Random springs in a harmonic ABAB chain: the zero-point energy

Atoms of mass 1 (A) and 1/4 (B) on the infinite ABAB chain (sites of two types alternate) have one displacement x each. An A site (1/2 of all) has 2 neighbours, and a B site has 2 neighbours. A bond costs ½K(x_i − x_j)², with K = 1, and each site has a tether ½x². Independently, with probability 2/3, each bond has its stiffness multiplied by 9.
Bound the quantum ground-state energy per atom, e, with ħ = 1.

Bounds and ranges, including those in percent, are rounded outwards (lower ends down, upper ends up). Gaps and other percentages come from the printed bounds.

Let ξ = 1 or 9 be the factor on a bond's stiffness, so that ξ_k = ⟨ξᵏ⟩ = 19/3, 163/3, 1459/3, 13123/3. With D the force-constant matrix in mass-weighted coordinates, e = ½ tr √D per atom. This is 1.262847 to 1.262848 if every ξ = 1, and 3.041444 to 3.041445 if every ξ = 9. It is jointly concave in the ξ's and, as a trace norm, jointly convex in their square roots. By Jensen's inequality, the uniform crystal with ξ = 19/3 gives e ≤ 2.593, and that with ξ = 49/9 = ⟨√ξ⟩² gives e ≥ 2.424. Raising one ξ lowers D^(−1/2), and with it the slope of e in any other, so e is also concave in the probability. Two pure domains thus give e ≥ 1/3 × 1.262847 + 2/3 × 3.041444 ≥ 2.448.

At most μ₀ = 1 mode per atom can have ω > 0. The moments μ_k = tr Dᵏ per atom are sums over closed walks on the springs. Staying on one has the weight K(1/m_i + 1/m_j), and stepping to another at the same atom ±K/m (a tether is a spring with one end fixed). Using one bond j times brings a factor ξ_j:
μ₁ = 5/2 + 5ξ₁ = 205/6
μ₂ = 17/2 + 34ξ₁ + 25ξ₂ + 17ξ₁² = 40753/18
μ₃ = 65/2 + 195ξ₁ + 255ξ₂ + 195ξ₁² + 125ξ₃ + 255ξ₁ξ₂ = 1028905/6
μ₄ = 257/2 + 1028ξ₁ + 1878ξ₂ + 1542ξ₁² + 1700ξ₃ + 3756ξ₁ξ₂ + 625ξ₄ + 1700ξ₁ξ₃ + 1107ξ₂² + 64ξ₁²ξ₂ = 738039083/54

Now 2e sums ω over the modes, and μ_k sums ω²ᵏ. By Hölder's inequality, e ≤ ½√(μ₀μ₁) ≤ 2.9227 and e ≥ ½√(μ₁³/μ₂) ≥ 2.0986. Polynomials that are nonnegative for ω ≥ 0 and have no odd power beyond ω, summed over the modes, do better:
(ω − 3)²(ω − 9)²(ω² + 24ω + 171) = ω⁶ − 207ω⁴ + 19035ω² − 93312ω + 124659 ≥ 0, so 186624e ≤ 124659μ₀ + 19035μ₁ − 207μ₂ + μ₃, or e ≤ 2.5605.
ω(ω − 5)²(ω − 9)²(241ω³ + 6748ω² + 66901ω + 246960) = 241ω⁸ − 53117ω⁶ + 4204351ω⁴ − 175695075ω² + 500094000ω ≥ 0, so 1000188000e ≥ 175695075μ₁ − 4204351μ₂ + 53117μ₃ − 241μ₄, or e ≥ 2.2984.

Such polynomials with n double roots need the moments up to μ_2n, and the best roots are Gauss nodes. The moments are exact, from an expansion in the fluctuations of ξ with the listed number of terms.
n | μ_2n/μ_(2n−1) | terms | e ≥ | e ≤ | gap/upper bound | seconds from n − 1 to n
2 | 79.7 | 48 | 2.2986 | 2.5590 | 10% | 0.001
3 | 83.8 | 128 | 2.4170 | 2.5088 | 3.7% | 0.002
4 | 85.7 | 312 | 2.4371 | 2.4971 | 2.4% | 0.002
5 | 86.7 | 712 | 2.4653 | 2.4899 | 0.99% | 0.003
6 | 87.2 | 1568 | 2.4772 | 2.4890 | 0.47% | 0.005
8 | 88.0 | 7072 | 2.4844 | 2.4880 | 0.14% | 0.02
10 | 88.5 | 30208 | 2.48632 | 2.48778 | 0.059% | 0.09
12 | 89.0 | 125312 | 2.48735 | 2.48773 | 0.015% | 0.5
14 | 89.4 | 511488 | 2.487617 | 2.487710 | 0.0037% | 2
16 | 89.7 | 2068992 | 2.487686 | 2.487707 | 0.00084% | 10
In all, 2.487686 ≤ e ≤ 2.487707.

The random mixture lies 1.597% to 1.599% above two pure domains. At other probabilities, with n = 15:
probability | μ₁ | μ₂ | e ≥ | e ≤ | excess over domains
0.1 | 11.5 | 349.78 | 1.455163 | 1.455170 | 1.003% to 1.004%
0.25 | 17.5 | 788.5 | 1.738255 | 1.738275 | 1.801% to 1.803%
0.5 | 27.5 | 1628.5 | 2.194800 | 2.194852 | 1.981% to 1.985%
0.75 | 37.5 | 2604.5 | 2.630300 | 2.630360 | 1.290% to 1.293%
0.9 | 43.5 | 3255.38 | 2.880187 | 2.880228 | 0.579% to 0.582%